Raising a lower bound with many small moment matrices: two N–H σ bonds and two lone pairs of the molecule C=C=NON with its N5–H8 and N5–H9 bonds stretched to 1.40 Å

The molecule C₂H₄N₂O (SMILES C=C=NON, with its heavy atoms numbered from the left), with its N5–H8 and N5–H9 bonds stretched from 1.02 to 1.40 Å. We keep 8 electrons in 6 localized RHF/6-31G* orbitals, and freeze the other 30. Filled in the mean field: 1 = σ(N5–H8), 2 = σ(N5–H9), 3 = sp(N5), 4 = p(O). Empty: 5 = σ*(N5–H8), 6 = σ*(N5–H9).

Let a_p and b_p remove an up and a down electron from orbital p, and E_pq = a_p†a_q + b_p†b_q. Then H = Σ h_pq E_pq + ½ Σ (pq|rs) (E_pq E_rs − δ_qr E_ps) is defined by these rounded integrals, with h_pq = h_qp and (pq|rs) = (qp|rs) = (rs|pq). Any others are set to zero. That can drop small repulsion integrals, apart from their mean field, which we add to h. With that and the rounding, this H is only a model of the active space. Energies are in millihartree.
h11 = −3586, h22 = −3586, h33 = −3912, h44 = −3124, h55 = −2972, h66 = −2972, h12 = −177, h13 = −216, h14 = −90, h15 = −655, h16 = 9, h23 = −216, h24 = 90, h25 = 9, h26 = −655, h35 = −40, h36 = −40, h45 = −14, h46 = 14, h56 = 53
(11|11) = 628, (11|22) = 416, (11|33) = 478, (11|44) = 288, (11|55) = 582, (11|66) = 391, (22|22) = 628, (22|33) = 478, (22|44) = 288, (22|55) = 391, (22|66) = 582, (33|33) = 789, (33|44) = 317, (33|55) = 469, (33|66) = 469, (44|44) = 762, (44|55) = 284, (44|66) = 284, (55|55) = 592, (55|66) = 373, (66|66) = 592
(12|12) = 24, (13|13) = 30, (15|15) = 176, (16|16) = 19, (23|23) = 30, (25|25) = 19, (26|26) = 176, (35|35) = 35, (36|36) = 35, (56|56) = 17
(11|12) = 31, (11|13) = 38, (11|15) = 52, (11|25) = 30, (11|26) = 117, (11|35) = 37, (11|36) = −17, (11|45) = 25, (22|12) = 31, (22|15) = 117, (22|16) = 30, (22|23) = 38, (22|26) = 52, (22|35) = −17, (22|36) = 37, (22|46) = −25, (33|13) = 16, (33|14) = 15, (33|15) = 156, (33|16) = −23, (33|23) = 16, (33|24) = −15, (33|25) = −23, (33|26) = 156, (33|45) = 15, (33|46) = −15, (33|56) = −45, (44|15) = 52, (44|26) = 52, (44|45) = −51, (44|46) = 51, (44|56) = −15, (55|12) = 16, (55|13) = 26, (55|25) = 23, (55|26) = 113, (55|35) = 29, (55|45) = 27, (66|12) = 16, (66|15) = 113, (66|16) = 23, (66|23) = 26, (66|36) = 29, (66|46) = −27
(12|15) = 22, (12|16) = 16, (12|25) = 16, (12|26) = 22, (13|35) = 30, (14|15) = 15, (15|26) = 61, (15|56) = −15, (16|56) = 15, (23|36) = 30, (24|26) = −15, (25|56) = 15, (26|56) = −15, (35|36) = −17

E₀ is the lowest energy of this finite-basis H for 8 electrons with total spin 0. ⟨H⟩ is linear in the moments γ_pq = ⟨E_pq⟩ and Γ(pq|rs) = ⟨E_pq E_rs⟩ − δ_qr γ_ps, the spin-free one- and two-electron reduced density matrices (RDMs). As H is real, we can take the state to be real, with γ_pq = γ_qp and Γ(pq|rs) = Γ(rs|pq) = Γ(qp|sr). Minimizing ⟨H⟩ over all values of the moments that meet a chosen set of necessary conditions is a semidefinite program, and gives a lower bound (the variational 2-RDM method, or bootstrap).

Our operators are the excitations E_pq, the triplet excitations M_pq = √6 b_p†a_q, the singlet pairs S_pq = b_q a_p + b_p a_q, the triplet pairs T_pq = √6 a_q a_p, the hole pairs S† and T†, and c_p = √2 a_p and c†. The square roots only clear fractions. Averaging a state over all directions of its spin leaves γ and Γ unchanged, so we always do so, for trial states too. Then γ and Γ determine the averages of our operators' products, through ⟨a_p†a_q⟩ = γ_pq/2, ⟨a_p†b_r†b_s a_q⟩ = [2Γ(pq|rs) + Γ(ps|rq)]/6 and ⟨a_p†a_r†a_s a_q⟩ = [Γ(pq|rs) − Γ(ps|rq)]/6, and the same with a and b exchanged.

The N-representability conditions that we impose are:
- Sum rules, two for the number of electrons and one for the total spin: Σ γ_pp = 8, Σ_r Γ(pq|rr) = 7γ_pq and Σ_r Γ(pr|rq) = −2γ_pq.
- The square O†O has ⟨O†O⟩ ≥ 0 for every real combination O of the operators in a chosen basis, so that their moment matrix ⟨A†B⟩ is positive semidefinite. It has a block for each type of operator, and the constant 1 counts as type E. Complete blocks give the P (S, T), Q (S†, T†) and G (E, M) conditions.

For a cubic operator O, the three-body terms cancel in the anticommutator {O†, O} = O†O + OO†, which we take as its square. So ⟨{O†, O}⟩ ≥ 0 is one more condition on the same moments (Erdahl). Cubic operators in the basis get blocks of their own, with entries ⟨{A†, B}⟩. The blocks Ec and Ma hold the products E_pq c_r (spin 1/2) and M_pq a_r (spin 3/2), and if complete they give the T2 condition. Sc and Ta hold S_pq c_r (spin 1/2) and T_pq a_r (spin 3/2), and give T1. Not all are independent, as S_pq c_r + S_qr c_p + S_rp c_q = 0.

This H is small enough to diagonalize, so we do that first. To make a trial state, we take the main kets of the exact lowest state, and optimize and round their amplitudes. This trial state, which we don't normalize, gives an upper bound. In its kets, pq creates the singlet pair a_p†b_q† + a_q†b_p†, and pp creates a_p†b_p†.
ψ = 1000|11 22 33 44⟩ − 171|11 33 44 66⟩ − 171|22 33 44 55⟩ + 33|33 44 55 66⟩ − 32|15 26 33 44⟩ − 31|11 23 44 66⟩ − 31|13 22 44 55⟩ − 29|11 22 44 55⟩ − 29|11 22 44 66⟩ + 23|11 22 35 44⟩ + 23|11 22 36 44⟩ − 15|11 25 33 44⟩ − 15|11 26 33 44⟩ − 15|15 22 33 44⟩ − 15|16 22 33 44⟩ + 14|11 22 44 56⟩ − 11|12 33 44 55⟩ − 11|12 33 44 66⟩ + 10|11 24 33 66⟩ − 10|14 22 33 55⟩ − 9|11 33 44 55⟩ − 9|22 33 44 66⟩ − 7|11 33 44 56⟩ − 7|22 33 44 56⟩ + 6|13 44 55 66⟩ + 6|23 44 55 66⟩ + 5|11 44 55 66⟩ + 5|16 33 44 55⟩ + 5|22 44 55 66⟩ + 5|25 33 44 66⟩ − 3|11 22 33 45⟩ + 3|11 22 33 46⟩ + 3|11 22 34 55⟩ − 3|11 22 34 66⟩ + 3|11 26 35 44⟩ − 3|12 33 44 56⟩ + 3|15 22 36 44⟩ − 2|11 25 36 44⟩ + 2|14 33 55 66⟩ − 2|16 22 35 44⟩ − 2|24 33 55 66⟩ + |11 35 44 66⟩ − |11 36 44 55⟩ + |12 44 55 66⟩ + |13 25 44 66⟩ + |15 33 44 66⟩ + |16 23 44 55⟩ − |22 35 44 66⟩ + |22 36 44 55⟩ + |26 33 44 55⟩
Its energy is U ≈ −16787.592, and its correlation energy, counted from its first ket, is 71. The orbitals hold 1.94, 1.94, 1.99, 2.00, 0.07 and 0.07 electrons, each rounded separately. By the gap we mean U minus the lower bound, and by a gain or loss a rise or fall of the lower bound. We also use E₀ to judge our progress and decide when to stop.

We start with every linear and quadratic operator in the basis. The bound is then −16790.044.

Small matrices are cheaper than large ones, so instead of enlarging that basis we now choose small sets of operators of one type, and require each set's own moment matrix to be positive semidefinite. Sets may overlap. A step can start a new set, extend one, or merge two, and its cost is the number of new entries below the diagonal. At each step we look for moves that would rule out the current minimizer, and shortlist them by cheap estimates that use ψ. We try each candidate by solving again, and keep the one that gains most for its cost. Those that we show or work through are picked afterwards: the best of each sort of move, and a random sample of the others. Choices are made before rounding, and ties or very near ties are broken arbitrarily. Gains, losses and computed bounds follow from the rounded gaps, so a very small gain or loss shows as zero. Moments, matrix entries, weights and other diagnostics are each rounded from unrounded values, so they can disagree in the last digits, or show as zero when small. Numbers are computed in floating point unless they are called proved. Proved bounds are rounded outwards, and the windows between them come from the printed numbers, as do percentages. By the minimizer we mean the optimal moments, taken near their analytic centre if they aren't unique.

Steps 1 to 13, showing only what we keep:
step | gap | choice | cost | gain
1 | 2.452 | start {M12a6, M21a6, M65a6} | 3 | 0.087
2 | 2.365 | add M33a6 to {M12a6, M21a6, M65a6} | 3 | 0.031
3 | 2.334 | add M62a6 to {M12a6, M21a6, M33a6, M65a6} | 4 | 0.023
4 | 2.311 | start {M12a5, M21a5, M51a5, M61a6} | 6 | 0.047
5 | 2.264 | add M11a5 to {M12a5, M21a5, M51a5, M61a6} | 4 | 0.019
6 | 2.245 | add M22a6 to {M12a6, M21a6, M33a6, M62a6, M65a6} | 5 | 0.020
7 | 2.225 | add M51a6 to {M12a6, M21a6, M22a6, M33a6, M62a6, M65a6} | 6 | 0.021
8 | 2.204 | add M62a5 to {M11a5, M12a5, M21a5, M51a5, M61a6} | 5 | 0.011
9 | 2.193 | add M21a3 to {M11a5, M12a5, M21a5, M51a5, M61a6, M62a5} | 6 | 0.015
10 | 2.178 | add M52a6 to {M12a6, M21a6, M22a6, M33a6, M51a6, M62a6, M65a6} | 7 | 0.016
11 | 2.162 | add M61a2 to {M12a6, M21a6, M22a6, M33a6, M51a6, M52a6, M62a6, M65a6} | 8 | 0.022
12 | 2.140 | add M13a6 to {M12a6, M21a6, M22a6, M33a6, M51a6, M52a6, M61a2, M62a6, M65a6} | 9 | 0.020
13 | 2.120 | add M51a2 to {M11a5, M12a5, M21a3, M21a5, M51a5, M61a6, M62a5} | 7 | 0.016

The dual solution is a certificate: it writes ⟨H⟩ as the bound plus nonnegative terms, such as weighted squares. A term's slack is its value in ψ, so the slacks add up to the gap and show where the bound, or ψ, falls short. In a tight certificate, an operator's square can therefore have a large weight only if the operator nearly annihilates ψ. A certificate's split into squares isn't unique, so squares that we quote in different places can come from different splits.

Step 14. The gap is 2.104. We try 21 candidates, and show 7.
Terms with most slack, taking at most one from each block: the square of E15 + 0.81 E26 + 0.22 E51 − 0.48 + … with weight 220 has 0.5; the square of S33† + 0.46 S11† + 0.45 S22† + 0.4 S26† + … with weight 53 has 0.14.
candidate | a violated O | ⟨{O†, O}⟩ | in ψ | cost | gain
add M22a3 to {M12a6, M13a6, M21a6, M22a6, M33a6, M51a6, M52a6, M61a2, M62a6, M65a6} | (no short one found with round coefficients and a sizeable violation) | – | – | 10 | 0.009
add M22a5 to {M12a6, M13a6, M21a6, M22a6, M33a6, M51a6, M52a6, M61a2, M62a6, M65a6} | M12a6 + M65a6 + 0.6 M22a5 + 0.6 M33a6 + 0.5 M21a6 − 0.4 M62a6 | −0.00066 | 0.014 | 10 | 0.011
add M25a6 to {M12a6, M13a6, M21a6, M22a6, M33a6, M51a6, M52a6, M61a2, M62a6, M65a6} | M22a6 + 0.9 M62a6 − 0.1 M65a6 − 0.03 M61a2 − 0.02 M25a6 | −0.00032 | 0.0031 | 10 | 0.015
add M61a5 to {M12a6, M13a6, M21a6, M22a6, M33a6, M51a6, M52a6, M61a2, M62a6, M65a6} | (no short one found with round coefficients and a sizeable violation) | – | – | 10 | 0.010
add M62a5 to {M12a6, M13a6, M21a6, M22a6, M33a6, M51a6, M52a6, M61a2, M62a6, M65a6} | M65a6 + 0.6 M12a6 + 0.5 M33a6 − 0.5 M52a6 + 0.3 M21a6 − 0.13 M62a5 | −0.0014 | 0.0093 | 10 | 0.020
start {M11a6, M12a5, M31a6} | M11a6 + 0.2 M12a5 − 0.15 M31a6 | −0.00072 | 0.0039 | 3 | 0.000
start {M11a6, M12a5, M31a6, M65a6} | M11a6 + 0.2 M12a5 − 0.2 M31a6 + 0.2 M65a6 | −0.0012 | 0.0035 | 6 | 0.001
We add M62a5 to {M12a6, M13a6, M21a6, M22a6, M33a6, M51a6, M52a6, M61a2, M62a6, M65a6}.

Step 15. The gap is 2.084. We try 19 candidates, and show 5.
Slack in each block or other part of the certificate, leaving out any that rounds to zero: E 1.08, M 0.11, S 0.21, S† 0.29, T† 0.19, Ma 0.20.
candidate | a violated O | ⟨{O†, O}⟩ | in ψ | cost | gain
add M11a2 to {M12a6, M13a6, M21a6, M22a6, M33a6, M51a6, M52a6, M61a2, M62a5, M62a6, M65a6} | M12a6 − 0.5 M11a2 − 0.2 M13a6 − 0.2 M51a6 + 0.15 M21a6 + 0.1 M33a6 | −0.00024 | 0.0058 | 11 | 0.007
add M12a3 to {M12a6, M13a6, M21a6, M22a6, M33a6, M51a6, M52a6, M61a2, M62a5, M62a6, M65a6} | M12a6 − 0.2 M62a6 + 0.13 M21a6 + 0.1 M12a3 − 0.1 M13a6 − 0.08 M51a6 | −0.00053 | 0.0043 | 11 | 0.022
add M32a6 to {M12a6, M13a6, M21a6, M22a6, M33a6, M51a6, M52a6, M61a2, M62a5, M62a6, M65a6} | M65a6 + 0.8 M33a6 − 0.6 M32a6 − 0.6 M52a6 + 0.22 M21a6 − 0.1 M62a5 | −0.00047 | 0.0076 | 11 | 0.008
add M44a6 to {M12a6, M13a6, M21a6, M22a6, M33a6, M51a6, M52a6, M61a2, M62a5, M62a6, M65a6} | (no short one found with round coefficients and a sizeable violation) | – | – | 11 | 0.012
add M61a5 to {M12a6, M13a6, M21a6, M22a6, M33a6, M51a6, M52a6, M61a2, M62a5, M62a6, M65a6} | (no short one found with round coefficients and a sizeable violation) | – | – | 11 | 0.009
We add M12a3 to {M12a6, M13a6, M21a6, M22a6, M33a6, M51a6, M52a6, M61a2, M62a5, M62a6, M65a6}.

Step 16. The gap is 2.062. We try 19 candidates, and show 6.
candidate | a violated O | ⟨{O†, O}⟩ | in ψ | cost | gain
add M52a5 to {M11a5, M12a5, M21a3, M21a5, M51a2, M51a5, M61a6, M62a5} | M11a5 + M51a5 − 0.4 M52a5 − 0.3 M21a5 + 0.04 M51a2 | −0.0017 | 0.0063 | 8 | 0.018
add M11a2 to {M12a3, M12a6, M13a6, M21a6, M22a6, M33a6, M51a6, M52a6, M61a2, M62a5, M62a6, M65a6} | M12a6 − 0.9 M11a2 + 0.4 M22a6 + 0.4 M62a6 − 0.25 M51a6 + 0.15 M21a6 | −0.00061 | 0.011 | 12 | 0.002
add M21a2 to {M12a3, M12a6, M13a6, M21a6, M22a6, M33a6, M51a6, M52a6, M61a2, M62a5, M62a6, M65a6} | M22a6 + 0.9 M62a6 + 0.23 M21a2 − 0.2 M52a6 + 0.05 M12a3 − 0.03 M61a2 | −0.00021 | 0.0048 | 12 | 0.015
add M22a5 to {M12a3, M12a6, M13a6, M21a6, M22a6, M33a6, M51a6, M52a6, M61a2, M62a5, M62a6, M65a6} | (no short one found with round coefficients and a sizeable violation) | – | – | 12 | 0.012
add M61a6 to {M12a3, M12a6, M13a6, M21a6, M22a6, M33a6, M51a6, M52a6, M61a2, M62a5, M62a6, M65a6} | M62a6 + 0.9 M22a6 − 0.7 M61a6 − 0.3 M52a6 − 0.13 M62a5 − 0.04 M61a2 | −0.0011 | 0.0075 | 12 | 0.009
start {M51a6, M61a5, M63a5, M65a6} | M61a5 − 0.3 M65a6 − 0.2 M63a5 + 0.1 M51a6 | −0.0021 | 0.0078 | 6 | 0.004
We add M52a5 to {M11a5, M12a5, M21a3, M21a5, M51a2, M51a5, M61a6, M62a5}.

Step 17. The gap is 2.044. We try 20 candidates, and show 5.
The minimizer has Γ(11|66) = 0.1318 (0.1285 in ψ) and Γ(15|62) = 0.047 (0.040 in ψ; coefficient 122 in ⟨H⟩, counting every term with this moment). For A = M11a6, B = M12a5 and C = M31a6,
⟨{A†, A}⟩ = 3γ11 − 3Γ(11|11) − Γ(11|66) − 2Γ(16|61) = 0.0171
⟨{A†, B}⟩ = Γ(12|65) − Γ(15|62) = −0.0685, ⟨{B†, B}⟩ = 3γ11 − 2Γ(11|22) − 2Γ(11|55) − Γ(12|21) − Γ(15|51) + Γ(22|55) − Γ(25|52) = 0.345
⟨{A†, C}⟩ = 3γ13 − 3Γ(11|13) − 2Γ(13|66) − Γ(16|63) = 0.0290, ⟨{B†, C}⟩ = 0, ⟨{C†, C}⟩ = 3γ33 − 2Γ(11|33) + Γ(11|66) − Γ(13|31) − Γ(16|61) − 2Γ(33|66) − Γ(36|63) = 0.185
So O = A + 0.2B − 0.16C has ⟨{O†, O}⟩ = −0.0010, against 0.0038 in ψ.
candidate | a violated O | ⟨{O†, O}⟩ | in ψ | cost | gain
add M21a2 to {M12a3, M12a6, M13a6, M21a6, M22a6, M33a6, M51a6, M52a6, M61a2, M62a5, M62a6, M65a6} | M62a6 + 0.9 M22a6 + 0.6 M21a2 − 0.3 M52a6 − 0.11 M62a5 − 0.03 M61a2 | −0.00075 | 0.0073 | 12 | 0.019
add M51a2 to {M12a3, M12a6, M13a6, M21a6, M22a6, M33a6, M51a6, M52a6, M61a2, M62a5, M62a6, M65a6} | (no short one found with round coefficients and a sizeable violation) | – | – | 12 | 0.008
add M52a5 to {M12a3, M12a6, M13a6, M21a6, M22a6, M33a6, M51a6, M52a6, M61a2, M62a5, M62a6, M65a6} | (no short one found with round coefficients and a sizeable violation) | – | – | 12 | 0.001
add M62a3 to {M12a3, M12a6, M13a6, M21a6, M22a6, M33a6, M51a6, M52a6, M61a2, M62a5, M62a6, M65a6} | (no short one found with round coefficients and a sizeable violation) | – | – | 12 | 0.007
start {M11a6, M12a5, M31a6} | M11a6 + 0.2 M12a5 − 0.16 M31a6 | −0.0010 | 0.0038 | 3 | 0.001
We add M21a2 to {M12a3, M12a6, M13a6, M21a6, M22a6, M33a6, M51a6, M52a6, M61a2, M62a5, M62a6, M65a6}.

Step 18. The gap is 2.025. We try 20 candidates, and show 8.
candidate | a violated O | ⟨{O†, O}⟩ | in ψ | cost | gain
merge {M11a5, M12a5, M21a3, M21a5, M51a2, M51a5, M52a5, M61a6, M62a5} and {M12a3, M12a6, M13a6, M21a2, M21a6, M22a6, M33a6, M51a6, M52a6, M61a2, M62a5, M62a6, M65a6} | (no short one found with round coefficients and a sizeable violation) | – | – | 96 | 0.095
add M14a5 to {M11a5, M12a5, M21a3, M21a5, M51a2, M51a5, M52a5, M61a6, M62a5} | M11a5 + M51a5 − 0.34 M52a5 − 0.08 M14a5 + 0.03 M51a2 + 0.02 M62a5 | −0.00024 | 0.0045 | 9 | 0.010
add M31a6 to {M12a3, M12a6, M13a6, M21a2, M21a6, M22a6, M33a6, M51a6, M52a6, M61a2, M62a5, M62a6, M65a6} | (no short one found with round coefficients and a sizeable violation) | – | – | 13 | 0.017
add M53a6 to {M12a3, M12a6, M13a6, M21a2, M21a6, M22a6, M33a6, M51a6, M52a6, M61a2, M62a5, M62a6, M65a6} | M52a6 − 0.3 M21a2 + 0.3 M22a6 − 0.23 M53a6 + 0.2 M13a6 + 0.2 M62a5 | −0.0012 | 0.0086 | 13 | 0.025
add M61a6 to {M12a3, M12a6, M13a6, M21a2, M21a6, M22a6, M33a6, M51a6, M52a6, M61a2, M62a5, M62a6, M65a6} | (no short one found with round coefficients and a sizeable violation) | – | – | 13 | 0.008
start {M11a6, M12a5, M31a6} | M11a6 + 0.2 M12a5 − 0.2 M31a6 | −0.0016 | 0.0040 | 3 | 0.005
start {M21a6, M22a5, M23a5, M32a5} | M22a5 + 0.2 M21a6 − 0.2 M32a5 − 0.1 M23a5 | −0.0015 | 0.0039 | 6 | 0.002
start {M21a6, M22a5, M32a5} | M22a5 + 0.2 M21a6 − 0.2 M32a5 | −0.0011 | 0.0040 | 3 | 0.001
We add M53a6 to {M12a3, M12a6, M13a6, M21a2, M21a6, M22a6, M33a6, M51a6, M52a6, M61a2, M62a5, M62a6, M65a6}.

Step 19. The gap is 2.000. We try 20 candidates, and show 7.
candidate | a violated O | ⟨{O†, O}⟩ | in ψ | cost | gain
merge {M11a5, M12a5, M21a3, M21a5, M51a2, M51a5, M52a5, M61a6, M62a5} and {M12a3, M12a6, M13a6, M21a2, M21a6, M22a6, M33a6, M51a6, M52a6, M53a6, M61a2, M62a5, M62a6, M65a6} | (no short one found with round coefficients and a sizeable violation) | – | – | 104 | 0.094
add M23a5 to {M11a5, M12a5, M21a3, M21a5, M51a2, M51a5, M52a5, M61a6, M62a5} | (no short one found with round coefficients and a sizeable violation) | – | – | 9 | 0.007
add M61a3 to {M11a5, M12a5, M21a3, M21a5, M51a2, M51a5, M52a5, M61a6, M62a5} | M61a6 + 0.3 M11a5 + 0.3 M51a5 + 0.2 M62a5 − 0.03 M61a3 + 0.01 M51a2 | −0.00030 | 0.0034 | 9 | 0.004
add M21a3 to {M12a3, M12a6, M13a6, M21a2, M21a6, M22a6, M33a6, M51a6, M52a6, M53a6, M61a2, M62a5, M62a6, M65a6} | (no short one found with round coefficients and a sizeable violation) | – | – | 14 | 0.011
add M21a5 to {M12a3, M12a6, M13a6, M21a2, M21a6, M22a6, M33a6, M51a6, M52a6, M53a6, M61a2, M62a5, M62a6, M65a6} | (no short one found with round coefficients and a sizeable violation) | – | – | 14 | 0.023
start {M11a6, M12a5, M31a6} | M11a6 + 0.2 M12a5 − 0.2 M31a6 | −0.0012 | 0.0040 | 3 | 0.003
start {M11a6, M12a5, M31a6, M65a6} | M11a6 + 0.2 M12a5 − 0.2 M31a6 + 0.1 M65a6 | −0.0018 | 0.0036 | 6 | 0.005
We add M21a5 to {M12a3, M12a6, M13a6, M21a2, M21a6, M22a6, M33a6, M51a6, M52a6, M53a6, M61a2, M62a5, M62a6, M65a6}.

Step 20. The gap is 1.977. We try 20 candidates, and show 7.
The minimizer has Γ(55|66) = 0.017 (0.009 in ψ) and Γ(11|66) = 0.133 (0.129 in ψ). For A = M61a5, B = M65a6, C = M63a5 and D = M51a6,
⟨{A†, A}⟩ = 3γ66 + Γ(11|55) − 2Γ(11|66) − Γ(15|51) − Γ(16|61) − 2Γ(55|66) − Γ(56|65) = 0.01501
⟨{A†, B}⟩ = Γ(15|56) − Γ(16|55) + 3Γ(16|66) = 0.0099, ⟨{B†, B}⟩ = 3γ66 − Γ(55|66) − 2Γ(56|65) − 3Γ(66|66) = 0.0233
⟨{A†, C}⟩ = Γ(13|55) − 2Γ(13|66) − Γ(15|53) − Γ(16|63) = 0.0412, ⟨{B†, C}⟩ = Γ(35|56) − Γ(36|55) + 3Γ(36|66) = 0.0009, ⟨{C†, C}⟩ = 3γ66 + Γ(33|55) − 2Γ(33|66) − Γ(35|53) − Γ(36|63) − 2Γ(55|66) − Γ(56|65) = 0.189
⟨{A†, D}⟩ = −3Γ(56|56) = −0.0423, ⟨{B†, D}⟩ = −3Γ(15|65) = −0.024, ⟨{C†, D}⟩ = 0, ⟨{D†, D}⟩ = 3γ55 − 2Γ(11|55) + Γ(11|66) − Γ(15|51) − Γ(16|61) − 2Γ(55|66) − Γ(56|65) = 0.355
So O = A − 0.3B − 0.2C + 0.1D has ⟨{O†, O}⟩ = −0.0011, against 0.0078 in ψ.
candidate | a violated O | ⟨{O†, O}⟩ | in ψ | cost | gain
merge {M11a5, M12a5, M21a3, M21a5, M51a2, M51a5, M52a5, M61a6, M62a5} and {M12a3, M12a6, M13a6, M21a2, M21a5, M21a6, M22a6, M33a6, M51a6, M52a6, M53a6, M61a2, M62a5, M62a6, M65a6} | (no short one found with round coefficients and a sizeable violation) | – | – | 91 | 0.071
add M14a5 to {M11a5, M12a5, M21a3, M21a5, M51a2, M51a5, M52a5, M61a6, M62a5} | (no short one found with round coefficients and a sizeable violation) | – | – | 9 | 0.011
add M51a4 to {M11a5, M12a5, M21a3, M21a5, M51a2, M51a5, M52a5, M61a6, M62a5} | (no short one found with round coefficients and a sizeable violation) | – | – | 9 | 0.012
add M61a3 to {M11a5, M12a5, M21a3, M21a5, M51a2, M51a5, M52a5, M61a6, M62a5} | M61a6 + 0.7 M51a5 + 0.6 M11a5 + 0.2 M62a5 − 0.03 M61a3 + 0.02 M51a2 | −0.00035 | 0.0035 | 9 | 0.003
add M61a6 to {M12a3, M12a6, M13a6, M21a2, M21a5, M21a6, M22a6, M33a6, M51a6, M52a6, M53a6, M61a2, M62a5, M62a6, M65a6} | (no short one found with round coefficients and a sizeable violation) | – | – | 15 | 0.005
add M62a3 to {M12a3, M12a6, M13a6, M21a2, M21a5, M21a6, M22a6, M33a6, M51a6, M52a6, M53a6, M61a2, M62a5, M62a6, M65a6} | (no short one found with round coefficients and a sizeable violation) | – | – | 15 | 0.009
start {M51a6, M61a5, M63a5, M65a6} | M61a5 − 0.3 M65a6 − 0.2 M63a5 + 0.1 M51a6 | −0.0011 | 0.0078 | 6 | 0.002
We add M51a4 to {M11a5, M12a5, M21a3, M21a5, M51a2, M51a5, M52a5, M61a6, M62a5}.

Step 21. The gap is 1.965. We try 19 candidates, and show 6.
candidate | a violated O | ⟨{O†, O}⟩ | in ψ | cost | gain
merge {M12a3, M12a6, M13a6, M21a2, M21a5, M21a6, M22a6, M33a6, M51a6, M52a6, M53a6, M61a2, M62a5, M62a6, M65a6} and {M11a5, M12a5, M21a3, M21a5, M51a2, M51a4, M51a5, M52a5, M61a6, M62a5} | (no short one found with round coefficients and a sizeable violation) | – | – | 104 | 0.079
add M31a6 to {M12a3, M12a6, M13a6, M21a2, M21a5, M21a6, M22a6, M33a6, M51a6, M52a6, M53a6, M61a2, M62a5, M62a6, M65a6} | (no short one found with round coefficients and a sizeable violation) | – | – | 15 | 0.019
add M32a5 to {M12a3, M12a6, M13a6, M21a2, M21a5, M21a6, M22a6, M33a6, M51a6, M52a6, M53a6, M61a2, M62a5, M62a6, M65a6} | (no short one found with round coefficients and a sizeable violation) | – | – | 15 | 0.007
add M52a3 to {M12a3, M12a6, M13a6, M21a2, M21a5, M21a6, M22a6, M33a6, M51a6, M52a6, M53a6, M61a2, M62a5, M62a6, M65a6} | M52a6 − 0.4 M21a5 − 0.3 M21a2 + 0.21 M62a5 − 0.2 M53a6 − 0.02 M52a3 | −0.00056 | 0.0063 | 15 | 0.018
add M61a6 to {M12a3, M12a6, M13a6, M21a2, M21a5, M21a6, M22a6, M33a6, M51a6, M52a6, M53a6, M61a2, M62a5, M62a6, M65a6} | (no short one found with round coefficients and a sizeable violation) | – | – | 15 | 0.004
start {M51a6, M61a5, M63a5, M65a6} | M61a5 − 0.3 M65a6 − 0.2 M63a5 + 0.1 M51a6 | −0.0015 | 0.0078 | 6 | 0.003
We add M31a6 to {M12a3, M12a6, M13a6, M21a2, M21a5, M21a6, M22a6, M33a6, M51a6, M52a6, M53a6, M61a2, M62a5, M62a6, M65a6}.

Step 22. The gap is 1.946. We try 20 candidates, and show 6.
candidate | a violated O | ⟨{O†, O}⟩ | in ψ | cost | gain
merge {M11a5, M12a5, M21a3, M21a5, M51a2, M51a4, M51a5, M52a5, M61a6, M62a5} and {M12a3, M12a6, M13a6, M21a2, M21a5, M21a6, M22a6, M31a6, M33a6, M51a6, M52a6, M53a6, M61a2, M62a5, M62a6, M65a6} | (no short one found with round coefficients and a sizeable violation) | – | – | 112 | 0.111
add M11a6 to {M12a3, M12a6, M13a6, M21a2, M21a5, M21a6, M22a6, M31a6, M33a6, M51a6, M52a6, M53a6, M61a2, M62a5, M62a6, M65a6} | M21a5 − 0.8 M11a6 + 0.6 M21a2 − 0.2 M62a5 + 0.15 M31a6 − 0.02 M61a2 | −0.00064 | 0.0077 | 16 | 0.006
add M31a2 to {M12a3, M12a6, M13a6, M21a2, M21a5, M21a6, M22a6, M31a6, M33a6, M51a6, M52a6, M53a6, M61a2, M62a5, M62a6, M65a6} | M12a6 − 0.4 M65a6 − 0.3 M62a6 − 0.2 M31a2 + 0.14 M12a3 − 0.09 M51a6 | −0.00039 | 0.0038 | 16 | 0.011
add M32a6 to {M12a3, M12a6, M13a6, M21a2, M21a5, M21a6, M22a6, M31a6, M33a6, M51a6, M52a6, M53a6, M61a2, M62a5, M62a6, M65a6} | (no short one found with round coefficients and a sizeable violation) | – | – | 16 | 0.008
add M42a4 to {M12a3, M12a6, M13a6, M21a2, M21a5, M21a6, M22a6, M31a6, M33a6, M51a6, M52a6, M53a6, M61a2, M62a5, M62a6, M65a6} | (no short one found with round coefficients and a sizeable violation) | – | – | 16 | 0.012
add M52a3 to {M12a3, M12a6, M13a6, M21a2, M21a5, M21a6, M22a6, M31a6, M33a6, M51a6, M52a6, M53a6, M61a2, M62a5, M62a6, M65a6} | M52a6 − 0.5 M21a5 − 0.3 M21a2 − 0.2 M53a6 + 0.2 M62a5 − 0.02 M52a3 | −0.00068 | 0.0057 | 16 | 0.026
We add M52a3 to {M12a3, M12a6, M13a6, M21a2, M21a5, M21a6, M22a6, M31a6, M33a6, M51a6, M52a6, M53a6, M61a2, M62a5, M62a6, M65a6}.

Step 23. The gap is 1.920. We try 20 candidates, and show 4.
The minimizer has Γ(22|25) = −0.034 (−0.030 in ψ; coefficient 0 in ⟨H⟩). For A = M21a2, B = M21a5, C = M21a3 and D = M62a5,
⟨{A†, A}⟩ = 3γ22 − Γ(11|22) − 2Γ(12|21) − 3Γ(22|22) = 0.02174
⟨{A†, B}⟩ = Γ(11|25) − Γ(12|51) − 3Γ(22|25) = 0.00615, ⟨{B†, B}⟩ = 3γ22 − 2Γ(11|22) + Γ(11|55) − Γ(12|21) − Γ(15|51) − 2Γ(22|55) − Γ(25|52) = 0.00665
⟨{A†, C}⟩ = Γ(11|23) − Γ(12|31) − 3Γ(22|23) = 0.02688, ⟨{B†, C}⟩ = Γ(11|35) − Γ(13|51) − 2Γ(22|35) − Γ(23|52) = −0.01482, ⟨{C†, C}⟩ = 3γ22 − 2Γ(11|22) + Γ(11|33) − Γ(12|21) − Γ(13|31) − 2Γ(22|33) − Γ(23|32) = 0.1805
⟨{A†, D}⟩ = Γ(12|65) + 2Γ(15|62) = 0.07362, ⟨{B†, D}⟩ = −3Γ(12|62) = 0.0243, ⟨{C†, D}⟩ = 0, ⟨{D†, D}⟩ = 3γ66 + Γ(22|55) − 2Γ(22|66) − Γ(25|52) − Γ(26|62) − 2Γ(55|66) − Γ(56|65) = 0.355
So O = A − 0.8B − 0.2C − 0.15D has ⟨{O†, O}⟩ = −0.00038, against 0.0030 in ψ.
candidate | a violated O | ⟨{O†, O}⟩ | in ψ | cost | gain
merge {M11a5, M12a5, M21a3, M21a5, M51a2, M51a4, M51a5, M52a5, M61a6, M62a5} and {M12a3, M12a6, M13a6, M21a2, M21a5, M21a6, M22a6, M31a6, M33a6, M51a6, M52a3, M52a6, M53a6, M61a2, M62a5, M62a6, M65a6} | (no short one found with round coefficients and a sizeable violation) | – | – | 120 | 0.151
add M21a2 to {M11a5, M12a5, M21a3, M21a5, M51a2, M51a4, M51a5, M52a5, M61a6, M62a5} | M21a2 − 0.9 M21a5 − 0.3 M61a6 − 0.2 M21a3 − 0.2 M62a5 | −0.0011 | 0.0044 | 10 | 0.003
add M61a5 to {M11a5, M12a5, M21a3, M21a5, M51a2, M51a4, M51a5, M52a5, M61a6, M62a5} | (no short one found with round coefficients and a sizeable violation) | – | – | 10 | 0.008
add M24a6 to {M12a3, M12a6, M13a6, M21a2, M21a5, M21a6, M22a6, M31a6, M33a6, M51a6, M52a3, M52a6, M53a6, M61a2, M62a5, M62a6, M65a6} | (no short one found with round coefficients and a sizeable violation) | – | – | 17 | 0.026
We add M24a6 to {M12a3, M12a6, M13a6, M21a2, M21a5, M21a6, M22a6, M31a6, M33a6, M51a6, M52a3, M52a6, M53a6, M61a2, M62a5, M62a6, M65a6}.

Step 24. The gap is 1.894. We try 18 candidates, and show 7.
The minimizer has Γ(22|25) = −0.035 (−0.030 in ψ; coefficient 0 in ⟨H⟩). For A = M21a2, B = M21a5, C = M21a3 and D = M62a5,
⟨{A†, A}⟩ = 3γ22 − Γ(11|22) − 2Γ(12|21) − 3Γ(22|22) = 0.02155
⟨{A†, B}⟩ = Γ(11|25) − Γ(12|51) − 3Γ(22|25) = 0.00607, ⟨{B†, B}⟩ = 3γ22 − 2Γ(11|22) + Γ(11|55) − Γ(12|21) − Γ(15|51) − 2Γ(22|55) − Γ(25|52) = 0.00635
⟨{A†, C}⟩ = Γ(11|23) − Γ(12|31) − 3Γ(22|23) = 0.0267, ⟨{B†, C}⟩ = Γ(11|35) − Γ(13|51) − 2Γ(22|35) − Γ(23|52) = −0.0145, ⟨{C†, C}⟩ = 3γ22 − 2Γ(11|22) + Γ(11|33) − Γ(12|21) − Γ(13|31) − 2Γ(22|33) − Γ(23|32) = 0.180
⟨{A†, D}⟩ = Γ(12|65) + 2Γ(15|62) = 0.0735, ⟨{B†, D}⟩ = −3Γ(12|62) = 0.0240, ⟨{C†, D}⟩ = 0, ⟨{D†, D}⟩ = 3γ66 + Γ(22|55) − 2Γ(22|66) − Γ(25|52) − Γ(26|62) − 2Γ(55|66) − Γ(56|65) = 0.355
So O = A − 0.8B − 0.2C − 0.15D has ⟨{O†, O}⟩ = −0.00052, against 0.0030 in ψ.
candidate | a violated O | ⟨{O†, O}⟩ | in ψ | cost | gain
merge {M11a5, M12a5, M21a3, M21a5, M51a2, M51a4, M51a5, M52a5, M61a6, M62a5} and {M12a3, M12a6, M13a6, M21a2, M21a5, M21a6, M22a6, M24a6, M31a6, M33a6, M51a6, M52a3, M52a6, M53a6, M61a2, M62a5, M62a6, M65a6} | (no short one found with round coefficients and a sizeable violation) | – | – | 128 | 0.153
add M21a2 to {M11a5, M12a5, M21a3, M21a5, M51a2, M51a4, M51a5, M52a5, M61a6, M62a5} | M21a2 − 0.9 M21a5 − 0.3 M61a6 − 0.2 M21a3 − 0.2 M62a5 | −0.0014 | 0.0044 | 10 | 0.004
add M11a2 to {M12a3, M12a6, M13a6, M21a2, M21a5, M21a6, M22a6, M24a6, M31a6, M33a6, M51a6, M52a3, M52a6, M53a6, M61a2, M62a5, M62a6, M65a6} | (no short one found with round coefficients and a sizeable violation) | – | – | 18 | 0.005
add M15a6 to {M12a3, M12a6, M13a6, M21a2, M21a5, M21a6, M22a6, M24a6, M31a6, M33a6, M51a6, M52a3, M52a6, M53a6, M61a2, M62a5, M62a6, M65a6} | (no short one found with round coefficients and a sizeable violation) | – | – | 18 | 0.018
add M25a6 to {M12a3, M12a6, M13a6, M21a2, M21a5, M21a6, M22a6, M24a6, M31a6, M33a6, M51a6, M52a3, M52a6, M53a6, M61a2, M62a5, M62a6, M65a6} | (no short one found with round coefficients and a sizeable violation) | – | – | 18 | 0.021
add M32a3 to {M12a3, M12a6, M13a6, M21a2, M21a5, M21a6, M22a6, M24a6, M31a6, M33a6, M51a6, M52a3, M52a6, M53a6, M61a2, M62a5, M62a6, M65a6} | (no short one found with round coefficients and a sizeable violation) | – | – | 18 | 0.005
add M52a5 to {M12a3, M12a6, M13a6, M21a2, M21a5, M21a6, M22a6, M24a6, M31a6, M33a6, M51a6, M52a3, M52a6, M53a6, M61a2, M62a5, M62a6, M65a6} | M12a6 + 0.5 M52a5 − 0.5 M65a6 − 0.3 M33a6 + 0.08 M12a3 − 0.01 M52a3 | −0.00047 | 0.0040 | 18 | 0.004
We merge {M11a5, M12a5, M21a3, M21a5, M51a2, M51a4, M51a5, M52a5, M61a6, M62a5} and {M12a3, M12a6, M13a6, M21a2, M21a5, M21a6, M22a6, M24a6, M31a6, M33a6, M51a6, M52a3, M52a6, M53a6, M61a2, M62a5, M62a6, M65a6}.

Step 25. The gap is 1.741. We try 18 candidates, and show 4.
candidate | a violated O | ⟨{O†, O}⟩ | in ψ | cost | gain
add M13a5 to {M11a5, M12a3, M12a5, M12a6, M13a6, M21a2, M21a3, M21a5, M21a6, M22a6, M24a6, M31a6, M33a6, M51a2, M51a4, M51a5, M51a6, M52a3, M52a5, M52a6, M53a6, M61a2, M61a6, M62a5, M62a6, M65a6} | (no short one found with round coefficients and a sizeable violation) | – | – | 26 | 0.015
add M32a5 to {M11a5, M12a3, M12a5, M12a6, M13a6, M21a2, M21a3, M21a5, M21a6, M22a6, M24a6, M31a6, M33a6, M51a2, M51a4, M51a5, M51a6, M52a3, M52a5, M52a6, M53a6, M61a2, M61a6, M62a5, M62a6, M65a6} | (no short one found with round coefficients and a sizeable violation) | – | – | 26 | 0.016
add M54a6 to {M11a5, M12a3, M12a5, M12a6, M13a6, M21a2, M21a3, M21a5, M21a6, M22a6, M24a6, M31a6, M33a6, M51a2, M51a4, M51a5, M51a6, M52a3, M52a5, M52a6, M53a6, M61a2, M61a6, M62a5, M62a6, M65a6} | (no short one found with round coefficients and a sizeable violation) | – | – | 26 | 0.016
add M55a6 to {M11a5, M12a3, M12a5, M12a6, M13a6, M21a2, M21a3, M21a5, M21a6, M22a6, M24a6, M31a6, M33a6, M51a2, M51a4, M51a5, M51a6, M52a3, M52a5, M52a6, M53a6, M61a2, M61a6, M62a5, M62a6, M65a6} | (no short one found with round coefficients and a sizeable violation) | – | – | 26 | 0.059
We add M55a6 to {M11a5, M12a3, M12a5, M12a6, M13a6, M21a2, M21a3, M21a5, M21a6, M22a6, M24a6, M31a6, M33a6, M51a2, M51a4, M51a5, M51a6, M52a3, M52a5, M52a6, M53a6, M61a2, M61a6, M62a5, M62a6, M65a6}.

Steps 26 and 27, showing only what we keep:
step | gap | choice | cost | gain
26 | 1.682 | add M61a3 to {M11a5, M12a3, M12a5, M12a6, M13a6, M21a2, M21a3, M21a5, M21a6, M22a6, M24a6, M31a6, M33a6, M51a2, M51a4, M51a5, M51a6, M52a3, M52a5, M52a6, M53a6, M55a6, M61a2, M61a6, M62a5, M62a6, M65a6} | 27 | 0.062
27 | 1.620 | add M11a2 to {M11a5, M12a3, M12a5, M12a6, M13a6, M21a2, M21a3, M21a5, M21a6, M22a6, M24a6, M31a6, M33a6, M51a2, M51a4, M51a5, M51a6, M52a3, M52a5, M52a6, M53a6, M55a6, M61a2, M61a3, M61a6, M62a5, M62a6, M65a6} | 28 | 0.056

We stop here to keep the program small. We end with 1 set and 406 entries, for which the bound is −16789.156 and the gap is 1.564:
set | loss if removed
M11a2, M11a5, M12a3, M12a5, M12a6, M13a6, M21a2, M21a3, M21a5, M21a6, M22a6, M24a6, M31a6, M33a6, M51a2, M51a4, M51a5, M51a6, M52a3, M52a5, M52a6, M53a6, M55a6, M61a2, M61a3, M61a6, M62a5, M62a6, M65a6 | 0.888

Completing every cubic block would leave a gap of 0.148.

The sum-of-squares certificate for the conditions that we chose, rounded to rational numbers and verified in exact arithmetic, proves E₀ ≥ −16789.156. These are some of its main squares:
weight | operator | slack
187 | E26 + 0.58 E15 + 0.27 E33 − 1.13 + … | 0.29
80 | S22† + 0.47 S12† + 0.26 S23† + 0.16 S66† + … | 0.05
42 | M22a6 + 0.63 M33a6 + 0.62 M55a6 + 0.24 M62a6 + … | 0.05
21 | M21a2 − 0.75 M52a6 − 0.73 M61a6 + 0.69 M65a6 + … | 0.11
18 | M12a6 + 0.6 M55a6 + 0.52 M11a5 − 0.44 M65a6 + … | 0.07
16 | M52a5 + 0.87 M11a2 − 0.7 M51a5 + 0.56 M52a6 + … | 0.08
To see why S22† and S66† go together, note that S22†|11 33 44 66⟩ = S66†|11 22 33 44⟩. These kets have amplitudes −171 and 1000 in ψ, so they cancel in S22† + 0.17 S66†. Its square averages to 0.0012 in ψ, against 0.11 for S22† alone.
Since M52a6 takes an electron from the nearly empty σ*(N5–H9), and its adjoint puts an electron into the nearly full σ(N5–H9), both nearly annihilate ψ, and its square averages to only 0.018 there.
Since M12a6 puts an electron into the nearly full σ(N5–H8), and its adjoint puts an electron into the nearly full σ(N5–H9), both nearly annihilate ψ, and its square averages to only 0.0033 there.

With the trial state, we have proved −16789.156 ≤ E₀ ≤ −16787.591, a window of 1.565, or 2.2% of ψ's correlation energy. Our earlier diagonalization gave E₀ ≈ −16787.649, so the lower bound is off by 1.507 and the upper by 0.058.